Ising model on the hexagonal diamond lattice, with J₁, J₁′, J₂, J₂′, J₃ and J₄′

The infinite hexagonal diamond lattice has sites (1,0,−1), (0,0,0), (0,0,3), (1,0,4), repeated with periods (1,1,0), (−1,2,0) and (0,0,8), with metric R² = 8x² + 8xy + 8y² + z². Each site has a spin σ = ±1, and H = Σ J σᵢσⱼ, counting each pair once, with couplings labelled by symmetry class.

class | R² | example | pairs per site
1 | 9 | (1,0,−1) to (0,0,0), Δz = ±1 | 3/2
1′ | 9 | (0,0,0) to (0,0,3), Δz = ±3 | 1/2
2 | 24 | (0,0,0) to (1,1,0), Δz = 0 | 3
2′ | 24 | (0,0,0) to (1,0,4), Δz = ±4 | 3
3 | 25 | (0,0,−5) to (0,0,0) | 1/2
4′ | 33 | (0,2,−1) to (0,0,0), Δz = ±1 | 3/2

Bound the ground-state energy per site, E₀, for (J₁, J₁′, J₂, J₂′, J₃, J₄′) = (12, −9, 12, 10, −7, 7), (20, −18, 15, 13, 20, 4), (5, −3, 1, −1, 1, −1) and (10, 7, 3, 1, −4, 1).

With spatial averages C = ⟨σᵢσⱼ⟩, the energy per site is E = (3/2)J₁C₁ + (1/2)J₁′C₁′ + 3J₂C₂ + 3J₂′C₂′ + (1/2)J₃C₃ + (3/2)J₄′C₄′. An inequality that holds in every state of a small cluster can be averaged over all the cluster's symmetry images. That makes it a linear constraint on these moments in any configuration, periodic or not. Below, a, b, c, … are the values on a cluster's sites, in order, and brackets give the classes of their pairs. Each step adds a constraint that the last optimum violates, and minimizes E again. The steps were picked from a wider search, with the final certificate known.

For (12, −9, 12, 10, −7, 7), E = 18C₁ − (9/2)C₁′ + 36C₂ + 30C₂′ − (7/2)C₃ + (21/2)C₄′. Term by term, E ≥ −205/2 at the moments (C₁, C₁′, C₂, C₂′, C₃, C₄′) = (−1, 1, −1, −1, 1, −1).
On the equilateral triangle a (1,0,−4), b (0,0,0), c (1,1,0) [bc in class 2; ab, ac in 2′], ⟨(a+b+c)²⟩ = 3 + 2C₂ + 4C₂′ ≥ 1, as the sum is odd, so L₁ = 1 + C₂ + 2C₂′ ≥ 0. It was −2 at the last optimum; now linear programming gives E ≥ −145/2 at (−1, 1, −1, 0, 1, −1).
On the right triangle a (0,2,−1), b (0,0,0), c (1,1,0) [ac in 1; bc in 2; ab in 4′], (a+b+c)² ≥ 1 gives L₂ = 1 + C₁ + C₂ + C₄′ ≥ 0. It was −2; now E ≥ −103/2 at (−1, 1, −1, 0, 1, 1).
On (1,0,−1), (0,0,0), (1,1,0) [ab, ac in 1; bc in 2], (a+b+c)² ≥ 1 gives L₃ = 1 + 2C₁ + C₂ ≥ 0. It was −2; now E ≥ −44 at (0, 1, −1, 0, 1, 0).
On (2,−1,0), (0,0,0), (1,1,0) [all pairs in class 2], (a+b+c)² ≥ 1 gives L₄ = 1 + 3C₂ ≥ 0. It was −2; now E ≥ −79/2 at (−1/3, 1, −1/3, −1/3, 1, −1/3).
On a (1,0,−1), b (0,2,−1), c (0,0,0), d (1,1,0), e (−1,2,0) [ac, ad, bd, be in 1; ab, cd, ce, de in 2; ae, bc in 4′], ⟨(a+b+c+d+e)²⟩ = 5 + 8C₁ + 8C₂ + 4C₄′ ≥ 1, so L₅ = 1 + 2C₁ + 2C₂ + C₄′ ≥ 0. It was −2/3; now E ≥ −69/2 at (1/3, 1, −1/3, −1/3, 1, −1).
On (1,0,−1), (0,0,0), (0,0,3) [ab in 1; bc in 1′; ac in 2′], (a−b+c)² ≥ 1 gives L₆ = 1 − C₁ − C₁′ + C₂′ ≥ 0. It was −2/3; now E ≥ −65/2 at (−1/3, 1, −1/3, −1/3, 1, 1/3).
The certificate is E + 65/2 = (27/2)L₁ + (1/2)L₄ + (21/2)L₅ + 3L₆ + (3/2)(1 − C₁′) + (7/2)(1 − C₃), in which no term is negative. From above, a search of periodic cells suggests σ = −1 only where 2y + z ≡ 0, 1, 3, 6 mod 8 (16-site cell). Per cell 16 of 24, 0 of 8, 32 of 48, 32 of 48, 0 of 8 and 8 of 24 pairs are antiparallel, which matches the optimum, so E₀ = −65/2.
Relative to the ordering energy (a uniformly random configuration’s energy minus this one’s), 65/2, the gap went 215%, 123%, 58%, 35%, 22%, 6.2%, 0, and dropping one constraint reopens it to 52% (L₁), 3.1% (L₄), 22% (L₅) or 6.2% (L₆). For general couplings the multipliers are (3J₁ + 6J₂′ − 6J₄′)/4 on L₁, (4J₂ − J₁ − 2J₂′ − 2J₄′)/4 on L₄, 3J₄′/2 on L₅, (6J₄′ − 3J₁)/2 on L₆, (3J₁ − J₁′ − 6J₄′)/2 on (1 − C₁′) and −J₃/2 on (1 − C₃). Varying J₂ alone, the proof holds for J₂ ≥ 23/2. Below 23/2 the structure is beaten by σ = −1 only where x − y ≡ 1 mod 3 (4-site cell), with moments (−1, 1, 1, −1, 1, −1).

For (20, −18, 15, 13, 20, 4), E = 30C₁ − 9C₁′ + 45C₂ + 39C₂′ + 10C₃ + 6C₄′. With L₁ to L₆, E ≥ −55 at (−1/3, 1, −1/3, −1/3, −1, 1/3).
On a (1,0,−1), b (2,−1,0), c (0,0,0), d (1,1,0), e (1,0,4) [ab, ac, ad in 1; bc, bd, cd in 2; be, ce, de in 2′; ae in 3], ⟨(a+b+c+d+e)²⟩ = 5 + 6C₁ + 6C₂ + 6C₂′ + 2C₃ ≥ 1, so L₇ = 2 + 3C₁ + 3C₂ + 3C₂′ + C₃ ≥ 0. It was −2; now E ≥ −37 at (1/3, 1/3, −1/3, −1/3, −1, −1).
On the centred tetrahedron a (1,0,−4), b (1,0,−1), c (2,−1,0), d (0,0,0), e (1,1,0) [bc, bd, be in 1; ab in 1′; cd, ce, de in 2; ac, ad, ae in 2′], ⟨(a−b+c+d+e)²⟩ = 5 − 6C₁ − 2C₁′ + 6C₂ + 6C₂′ ≥ 1, so L₈ = 2 − 3C₁ − C₁′ + 3C₂ + 3C₂′ ≥ 0. It was −4/3; now E ≥ −36 at (0, 1, −1/3, 0, −1, −1/3).
On a (1,0,−1), b (0,2,−1), c (0,0,0), d (1,1,0), e (−1,2,0), f (0,0,3), g (1,0,4), add these lines, whose means follow the arrows:
  ac + ad → 2C₁
  −cf → −C₁′
  cd + ce + de → 3C₂
  cg + dg → 2C₂′
  ag → C₃
  ae + bc → 2C₄′
  eg − bf → 0, in a further class 5, with R² = 48
Over 2⁷ states the least sum is −3, so L₉ = 3 + 2C₁ − C₁′ + 3C₂ + 2C₂′ + C₃ + 2C₄′ ≥ 0. It was −2/3; now E ≥ −107/3 at (−1/9, 1, −1/3, −1/9, −1/3, −1/9).
The certificate is E + 107/3 = (7/6)L₄ + 5L₅ + 8L₆ + (19/2)L₇ + (1/2)L₈ + (1/2)L₉. Take σ = −1 only where 8x − z ≡ 0, 1, 4, 13, 16, 21 mod 24 (12-site cell). Per cell 10 of 18, 0 of 6, 24 of 36, 20 of 36, 4 of 6 and 10 of 18 pairs are antiparallel, which matches the optimum, so E₀ = −107/3.
Relative to the ordering energy, 107/3, the gap went 54%, 3.7%, 0.93%, 0, and dropping one constraint reopens it to 9.3% (L₅), 2.8% (L₆), 49% (L₇), 0.93% (L₈) or 0.93% (L₉). Dropping just L₄ costs nothing. As C₁ = −1/9 − (1/18)L₄ + (1/3)L₅ + (1/3)L₆ + (1/6)L₇ − (1/6)L₈ − (1/6)L₉, any configuration within ε of E₀ has −1/9 − (1/3)ε ≤ C₁ ≤ −1/9 + (1/15)ε.

For (5, −3, 1, −1, 1, −1), E = (15/2)C₁ − (3/2)C₁′ + 3C₂ − 3C₂′ + (1/2)C₃ − (3/2)C₄′. With L₁ to L₉, E ≥ −11 at (−1, 1, 1, 1, −1, 1).
On the sites of L₆, (a+b−c)² ≥ 1 gives L₁₀ = 1 + C₁ − C₁′ − C₂′ ≥ 0. It was −2; now E ≥ −8 at (−1, −1, 1, 1, −1, 1).
On the sites of L₂, (a−b+c)² ≥ 1 gives L₁₁ = 1 + C₁ − C₂ − C₄′ ≥ 0. It was −2, but (−1/3, −1/3, −1/3, 1, −1, 1) still reaches −8.
On the sites of L₁, (b+c−a)² ≥ 1 gives L₁₂ = 1 + C₂ − 2C₂′ ≥ 0. It was −4/3; now E ≥ −7 at (−1/3, 1/3, −1/3, 1/3, −1, 1).
On the sites of L₈, ⟨(b+c+d+e−a)²⟩ = 5 + 6C₁ − 2C₁′ + 6C₂ − 6C₂′ ≥ 1, so L₁₃ = 2 + 3C₁ − C₁′ + 3C₂ − 3C₂′ ≥ 0. It was −4/3; now E ≥ −17/3 at (−5/9, 1/3, 1/9, 1/9, −1, 1/3).
On a (1,0,−1), b (−1,1,−1), c (0,2,−1), d (0,0,0), e (1,1,0), f (−1,2,0), g (0,0,3), k (1,0,4), l (−1,1,4), add:
  2(ad + bd) + ae + bf + ce + cf + gk + gl → 10C₁
  −2dg → −2C₁′
  ab + kl − (ac + bc) → 0, in class 2
  −(ag + bg) → −2C₂′
  ak + bl → 2C₃
  −(af + be) − 2cd → −4C₄′
  2cg − (el + fk) → 0, in class 5
Over 2⁹ states the least sum is −8, so L₁₄ = 4 + 5C₁ − C₁′ − C₂′ + C₃ − 2C₄′ ≥ 0. It was −8/9; now E ≥ −37/7 at (−3/7, 5/7, −1/7, −1/7, 1/7, 5/7).
On a (1,0,−1), b (−1,1,−1), c (0,2,−1), d (0,0,0), e (1,1,0), f (−1,2,0), g (0,3,0), k (0,0,3), l (1,1,3), m (−1,2,3), o (1,0,4), p (−1,1,4), r (0,2,4), add:
  5(ce + cf + lr + mr) + 4(ae + bf + cg + lo + mp) + 3(ad + bd + ko + kp) → 52C₁
  −4(dk + el + fm) → −12C₁′
  2(eg + fg) − (ac + bc + de + df + kl + km + or + pr) − 2(ab + op) → −8C₂
  −(ak + bk + do + dp) − 2(cl + cm + er + fr) − 4gr → −16C₂′
  4(ao + bp) → 8C₃
  −4(cd + kr) − 5(af + be + lp + mo) → −28C₄′
  dl + dm + ek + fk − 2(gl + gm) → 0, in a further class 4, with R² = 33
Over 2¹³ states the least sum is −44, so L₁₅ = 11 + 13C₁ − 3C₁′ − 2C₂ − 4C₂′ + 2C₃ − 7C₄′ ≥ 0. It was −4/7; now E ≥ −119/23 at (−11/23, 13/23, −1/23, −1/23, −7/23, 9/23).
On a (1,1,−5), b (1,0,−4), c (2,1,−4), d (0,2,−4), e (1,0,−1), f (2,1,−1), g (0,2,−1), k (2,−1,0), l (0,0,0), m (3,0,0), o (1,1,0), p (−1,2,0), r (2,2,0), s (0,3,0), add:
  2(ab + ac + ad + ek + el + eo + fm + fo + fr + go + gp + gs) → 24C₁
  −2(be + cf + dg) → −6C₁′
  bc + bd + cd + kl + mr + ps − (km + lp + rs) → 3C₂
  −(bk + bl + cm + cr + dp + ds) → −6C₂′
  2ao → 2C₃
  −(em + ep + fk + fs + gl + gr) → −6C₄′
Over 2¹⁴ states the least sum is −17, so L₁₆ = 17 + 24C₁ − 6C₁′ + 3C₂ − 6C₂′ + 2C₃ − 6C₄′ ≥ 0. It was −16/23; now E ≥ −139/27 at (−37/81, 1/3, −7/81, 1/81, −11/27, 13/27).
On a cluster of 14 sites, optimized weights (not listed), checked on all 2¹⁴ states, give L₁₇ = 47 + 57C₁ − 15C₁′ − 6C₂ − 15C₂′ + 10C₃ − 30C₄′ ≥ 0. It was −20/9; now E ≥ −107/21 at (−41/63, −1/7, 19/63, 23/63, −13/21, −1/21).
The certificate is E + 107/21 = (15/14)L₃ + (5/7)L₁₃ + (1/14)L₁₄ + (1/14)L₁₅ + (1/42)L₁₆ + (1/42)L₁₇. Take σ = −1 only where z ≡ 0 mod 2 (4-site cell). Per cell 6 of 6, 2 of 2, 0 of 12, 0 of 12, 2 of 2 and 6 of 6 pairs are antiparallel, and the moments are (−1, −1, 1, 1, −1, −1), so −107/21 ≤ E₀ ≤ −5. The gap, (1/42)·4 = 2/21, comes from L₁₇ = 4. The search did not close it.
Relative to the ordering energy, 5, the gap went 120%, 60%, 60%, 40%, 13%, 5.7%, 3.5%, 3.0%, 1.9%, and dropping one constraint widens it to 9.0% (L₃), 20% (L₁₃), 2.1% (L₁₄), 2.2% (L₁₅), 2.1% (L₁₆) or 3.0% (L₁₇).

For (10, 7, 3, 1, −4, 1), E = 15C₁ + (7/2)C₁′ + 9C₂ + 3C₂′ − 2C₃ + (3/2)C₄′. With L₁ to L₁₇, E ≥ −16 at (−1, −1, 1, −1, 1, −1).
On the sites of L₆, (a+b+c)² ≥ 1 gives L₁₈ = 1 + C₁ + C₁′ + C₂′ ≥ 0. It was −2; now E ≥ −12 at (−1/3, −1, −1/3, 1/3, 1, 1/3).
On (1,0,−1), (0,0,0), (1,0,4) [ab in 1; bc in 2′; ac in 3], (a+b−c)² ≥ 1 gives L₁₉ = 1 + C₁ − C₂′ − C₃ ≥ 0. It was −2/3; now E ≥ −35/3 at (−1/3, −1/3, −1/3, −1/3, 1, 1/3).
On the sites of L₈, ⟨(a+b+c+d+e)²⟩ = 5 + 6C₁ + 2C₁′ + 6C₂ + 6C₂′ ≥ 1, so L₂₀ = 2 + 3C₁ + C₁′ + 3C₂ + 3C₂′ ≥ 0. It was −4/3; now E ≥ −32/3 at (−1/3, −1, −1/3, 1/3, 1/3, 1/3).
On the sites of L₇, ⟨(a+b+c+d−e)²⟩ = 5 + 6C₁ + 6C₂ − 6C₂′ − 2C₃ ≥ 1, so L₂₁ = 2 + 3C₁ + 3C₂ − 3C₂′ − C₃ ≥ 0. It was −4/3; now E ≥ −41/4 at (−1/2, −1/2, 0, 0, 1/2, 0).
On a (1,0,−1), b (0,0,0), c (1,1,0), d (2,−1,3), e (1,0,4) [ab, ac, de in 1; bc in 2; ad, be, ce in 2′; ae in 3; bd, cd in 4], ⟨(a+b+c−d−e)²⟩ = 5 + 6C₁ + 2C₂ − 6C₂′ − 2C₃ − 4C₄ ≥ 1, so 2 + 3C₁ + C₂ − 3C₂′ − C₃ − 2C₄ ≥ 0. On a (0,−1,−1), b (−1,1,−1), c (0,0,0), d (0,0,3), e (1,0,4) [ac, bc, de in 1; cd in 1′; ab in 2; ad, bd, ce in 2′; ae, be in a further class 6, with R² = 49], ⟨(a+b+c+d+e)²⟩ = 5 + 6C₁ + 2C₁′ + 2C₂ + 6C₂′ + 4C₆ ≥ 1, so 2 + 3C₁ + C₁′ + C₂ + 3C₂′ + 2C₆ ≥ 0. On a (1,0,−1), b (−1,1,−1), c (0,2,−1), d (0,0,0), e (1,1,0), f (−1,2,0), g (0,0,3) [ad, ae, bd, bf, ce, cf in 1; dg in 1′; ab, ac, bc, de, df, ef in 2; ag, bg in 2′; eg, fg in 4; af, be, cd in 4′; cg in 5], ⟨(a+b+c+d+e+f+g)²⟩ = 7 + 12C₁ + 2C₁′ + 12C₂ + 4C₂′ + 6C₄′ + 4C₄ + 2C₅ ≥ 1, so 3 + 6C₁ + C₁′ + 6C₂ + 2C₂′ + 3C₄′ + 2C₄ + C₅ ≥ 0. On a (1,0,−1), b (−1,1,−1), c (0,2,−1), d (0,0,0), e (1,1,0), f (−1,2,0), g (1,0,4) [ad, ae, bd, bf, ce, cf in 1; ab, ac, bc, de, df, ef in 2; dg, eg in 2′; ag in 3; af, be, cd in 4′; fg in 5; bg, cg in 6], ⟨(a+b+c+d+e+f−g)²⟩ = 7 + 12C₁ + 12C₂ − 4C₂′ − 2C₃ + 6C₄′ − 2C₅ − 4C₆ ≥ 1, so 3 + 6C₁ + 6C₂ − 2C₂′ − C₃ + 3C₄′ − C₅ − 2C₆ ≥ 0. Adding these four cancels C₄, C₅ and C₆ and leaves 10 + 18C₁ + 2C₁′ + 14C₂ − 2C₃ + 6C₄′ ≥ 0, or L₂₂ = 5 + 9C₁ + C₁′ + 7C₂ − C₃ + 3C₄′ ≥ 0. It was −1/2; now E ≥ −10 at (−1/2, −1/2, 0, 0, 1/2, 1/6).
The certificate is E + 10 = (7/4)L₃ + 2L₁₈ + (5/4)L₁₉ + L₂₀ + (1/4)L₂₁ + (1/2)L₂₂. Take σ = −1 only at (0,−1,−4), (1,0,−4), (3,−1,−1), (4,0,−1), (2,1,−1), (3,2,−1), (0,0,0), (1,1,0), (−1,2,0), (0,3,0), (2,−1,3), (0,0,3), (4,1,3), (2,2,3), (2,1,4), (0,2,4), with periods (3,0,8), (−3,0,8), (−2,4,8) (32-site cell). Per cell 36 of 48, 12 of 16, 48 of 96, 48 of 96, 4 of 16 and 20 of 48 pairs are antiparallel, which matches the optimum, so E₀ = −10.
Relative to the ordering energy, 10, the gap went 60%, 20%, 17%, 6.7%, 2.5%, 0, and dropping one constraint reopens it to 3.2% (L₃), 14% (L₁₈), 5.6% (L₁₉), 13% (L₂₀), 3.3% (L₂₁) or 2.5% (L₂₂). For general couplings the multipliers are (9J₁ − 3J₁′ − 12J₂ + 3J₃ − 7J₄′)/8 on L₃, (3J₁ + 9J₁′ − 12J₂ − 12J₂′ + 3J₃ − J₄′)/16 on L₁₈, (3J₁ − 3J₁′ − 12J₂ + 12J₂′ − 9J₃ − J₄′)/16 on L₁₉, (12J₂ + 12J₂′ − 3J₁ − J₁′ − 3J₃ − 7J₄′)/16 on L₂₀, (3J₁′ + 12J₂ + J₃ − 3J₁ − 12J₂′ − 7J₄′)/16 on L₂₁ and J₄′/2 on L₂₂. Varying J₁′ alone, the proof holds for 17/3 ≤ J₁′ ≤ 35/3. Below 17/3 the structure is beaten by σ = −1 only where x − y ≡ 1 mod 3 (4-site cell), with moments (−1, 1, 1, −1, 1, −1).

The searches whose results were kept took 3 s.